Exactly solvable pieces for the spin-1/2 Heisenberg model on the simplex-decorated diamond lattice, J = (1/2, 1)

Spins 1/2 sit on the infinite diamond lattice with every site replaced by a fully connected group of sites, one for each of its bonds. Its 3D cell has eight sites (A1 to A8), and A4(1,0,0) is A4 shifted by (1,0,0) cells. Each cell's 16 bonds form two symmetry classes:
class 1, J₁ = 1/2: A1–A2, A1–A6, A1–A8, A2–A6, A2–A8, A3–A4, A3–A5, A3–A7, A4–A5, A4–A7, A5–A7, A6–A8 (making tetrahedra)
class 2, J₂ = 1: A1–A3, A2–A4(1,0,0), A5–A8(0,0,1), A6–A7(0,1,0) (making dimers)
H = Σ J Sᵢ·Sⱼ counts each bond once, with ħ = 1. Bound the ground-state energy per site, e.

Decimal bounds are rounded outwards (lower ones down, upper ones up). Gaps and percentages come from the printed numbers.

Let cₖ be the mean of ⟨S·S⟩ over class k. The classes have 3/2 and 1/2 bonds per site, so e = (3/4)c₁ + (1/2)c₂. An operator inequality on a small piece, averaged over its symmetry copies, constrains c₁ and c₂ in any state. Minimizing e under such constraints gives a lower bound. A piece's sites are numbered as listed, and a sum of spins shares its letter with its quantum number.

Single bonds allow −3/4 ≤ c₁, c₂ ≤ 1/4, so e ≥ −15/16, with the optimum c = (−3/4, −3/4).

Stars.
(a) On the two-arm star {A1, A2, A3}, K = S₂+S₃ and T = S₁+K give S₁·K = (1/2)T(T+1) − (1/2)K(K+1) − 3/8, with minimum −1 at (K, T) = (1, 1/2) (next 0 at (0, 1/2), then 1/2 at (1, 3/2)). Its bonds 1–2 (class 1) and 1–3 (class 2) give c₁ + c₂ ≥ −1, which the last optimum's −3/2 violates.
(b) On the three-arm star {A1, A2, A3, A6}, K = S₂+S₃+S₄ and T = S₁+K give S₁·K = (1/2)T(T+1) − (1/2)K(K+1) − 3/8, with minimum −5/4 at (K, T) = (3/2, 1) (next −3/4 at (1/2, 0), then 1/4 at (1/2, 1)). Its bonds 1–2, 1–4 (class 1) and 1–3 (class 2) give 2c₁ + c₂ ≥ −5/4, which the last optimum's −9/4 violates.
By (a) and (b), e = (1/4)(c₁ + c₂) + (1/4)(2c₁ + c₂) ≥ −1/4 − 5/16 = −9/16, now at c = (−1/4, −3/4).

Simplices.
(c) On the triangle {A1, A2, A8}, T = S₁+S₂+S₃ gives S₁·S₂ + S₁·S₃ + S₂·S₃ = (1/2)T(T+1) − 9/8, with minimum −3/4 at T = 1/2 (next 3/4 at 3/2). Its three bonds of class 1 give 3c₁ ≥ −3/4, which the last optimum's −3/4 just meets.
They gain nothing, as c = (−1/4, −3/4) still satisfies the one inequality kept for these pieces.

Complete multipartite pieces.
(d) On the square {A1, A2, A6, A8} (opposite corners first), K = S₁+S₂, L = S₃+S₄ and T = K+L give K·L = (1/2)T(T+1) − (1/2)L(L+1) − (1/2)K(K+1), with minimum −2 at (K, L, T) = (1, 1, 0) (next −1 at (1, 1, 1)). Its four bonds of class 1 give 4c₁ ≥ −2, which the last optimum's −1 satisfies.
They gain nothing, as c = (−1/4, −3/4) still satisfies the one inequality kept for these pieces.

Pieces with weighted inner bonds.
(e) On the 5-site piece {A1, A3, A2, A6, A8}, K = S₃+S₄+S₅, L = S₂+K and T = S₁+L give 3S₁·L + S₃·S₄ + S₃·S₅ + S₄·S₅ = (3/2)T(T+1) − (3/2)L(L+1) + (1/2)K(K+1) − 9/4, with minimum −15/4 at (K, L, T) = (1/2, 1, 1/2) and (3/2, 2, 3/2) (next −9/4 at (3/2, 1, 1/2)). Its bonds 1–3, 1–4, 1–5, 3–4, 3–5, 4–5 (class 1) and 1–2 (class 2), counted with their weights, give 12c₁ + 3c₂ ≥ −15/4, which the last optimum's −21/4 violates.
By c₂ ≥ −3/4 and (e), e = (5/16)c₂ + (1/16)(12c₁ + 3c₂) ≥ −15/64 − 15/64 = −15/32, now at c = (−1/8, −3/4).

Trial states give upper bounds.
Put A3, A4, A6 and A8 down and A1, A2, A5 and A7 up in every cell. Then 8 of 12 and 4 of 4 bonds are antiparallel, so c = (−1/12, −1/4) and e ≤ −3/16 = −0.1875.
Or isolate the bonds {A1, A3}, {A2, A4(1,0,0)}, {A5, A8(0,0,1)} and {A6, A7(0,1,0)}, repeated in every cell. Rotation-averaged ground states make all other bonds vanish. So e ≤ (−4 × 3/4)/8 = −3/8 = −0.375.

Each row keeps the pieces above it, except in the last column. Gaps run from the exact fractions above to the −3/8 of the product of pieces, relative to its magnitude.
pieces added | inequalities kept for these pieces (the strongest for each left side) | e ≥ | gap | e ≥ from these and single bonds
single bonds | 4 | −0.9375 | 150% | −0.9375
stars | 4 | −0.5625 | 50% | −0.5625
simplices | 1 | −0.5625 | 50% | −0.5625
complete multipartite pieces | 1 | −0.5625 | 50% | −0.7500
pieces with weighted inner bonds | 8 | −0.4688 | 25% | −0.4688
The last column also rests on:
  for simplices, e = (1/2)c₂ + (1/4)(3c₁) ≥ −3/8 − 3/16 = −9/16
  for complete multipartite pieces, e = (1/2)c₂ + (3/16)(4c₁) ≥ −3/8 − 3/8 = −3/4
Of the inequalities kept in all rows together, nine aren't printed above, as no bound in the table needs them.

So −0.4688 ≤ e ≤ −0.3750. The product of pieces, with c = (0, −3/4), leaves slack 0 in c₂ ≥ −3/4 and 3/2 in (e). Multiplied by 5/16 and 1/16, that is 0% and 100% of the gap of 3/32. With e ≤ −3/8, the inequalities above force −0.200 ≤ c₁ ≤ 0.000; c₂ ≤ −0.450. Separable pairs have c₂ ≥ −1/4, so there are entangled bonds in class 2.

Varying J₁ alone needs no new inequality. The bound is then a broken line:
J₁ | optimal c | e ≥
0 to 4/3 | (−1/8, −3/4) | −3/8 − (3/16)J₁
4/3 to 2 | (−1/4, −1/4) | −1/8 − (3/8)J₁